Frustrating spins 1/2 on a polyhedron of 8 triangles and 3 hexagons

All 12 sites have spin s = 1/2. H = Σ J Sᵢ·Sⱼ over 21 bonds:
J = 1 on 1–2, 1–8, 1–10, 2–3, 2–4, 3–12, 4–6, 5–6, 5–12, 6–7, 7–8, 7–9, 9–11, 10–11, 11–12
J = x on 3–4, 3–5, 4–5, 8–9, 8–10, 9–10
As x rises from 0, bound the first point x* at which the ground state's total spin changes.

Bounds are rounded outwards (lower ones down, upper ones up), and the intercepts and slopes of the states' lines are rounded up.

Write H = A + xB. For x ≤ 0, Lieb–Mattis applies to the sublattices {1,3,4,5,7,11} and {2,6,8,9,10,12}, of spins 6×1/2 = 3 and 6×1/2 = 3, so S = 0. Let E be the lowest energy with S = 0, and F that of the other 6 sectors. Certified diagonalization (<0.1 s) gives, at x = 0:
S | multiplets | energy ≥ | slope ⟨B⟩ ≤
0 | 132 | −6.025 | 1.270
1 | 297 | −5.632 | 1.240
2 | 275 | −4.747 | 1.267
3 | 154 | −3.333 | 1.363
The 3 sectors left out have energy ≥ −1.261.

Split B into solvable pieces, with S(…) summing spins:
  0.5 S(3,4,5)² ≥ 0.5×(1/2)×(3/2) = 0.375; likewise S(8,9,10)²
Subtract the squares' s(s+1) terms, 3×0.75 = 2.25. So B ≥ 2×0.375 − 2.25 = −1.5. By Weyl, F ≥ −5.632 − 1.5x while E's state at x = 0 gives E ≤ −6.024 + 1.27x, so x* ≥ 0.392/2.77 ≥ 0.141.

E and F are concave, so they lie above their chords and below their states' lines ⟨A⟩ + x⟨B⟩. The spin holds while one of E's lines is under F's chords, and has changed once one of F's lines is under E's chords.
x = 2: E ≥ −7.009 with line −4.018 − 1.495x, and F ≥ −6.422 (S = 1) with line −3.465 − 1.478x.
  −6.024 + 1.27x minus F's chord is −0.392 at 0 and 2.938 at 2, so x* ≥ 2×0.392/3.33 ≥ 0.23.
x = 1: E ≥ −5.519 with line −4.047 − 1.471x, and F ≥ −5.009 (S = 1) with line −3.876 − 1.131x.
  −6.024 + 1.27x minus F's chord is −0.392 at 0 and 0.255 at 1, so x* ≥ 1×0.392/0.647 ≥ 0.60.
x = 0.5: E ≥ −5.421 with line −5.983 + 1.127x, and F ≥ −5.057 (S = 1) with line −5.571 + 1.03x.
  [0.5, 1] is safe: at worst, where two of E's lines meet at 1.936/2.598, −5.143 < −5.034.
  [1, 2] is safe: at worst, at 1, −5.518 < −5.009.

So S = 0 for every x up to 2, and x* is larger, if it exists. Classical spins start to cant near 0.500. Further diagonalization finds a ground state with S = 0 at x = 3, 5 and 10.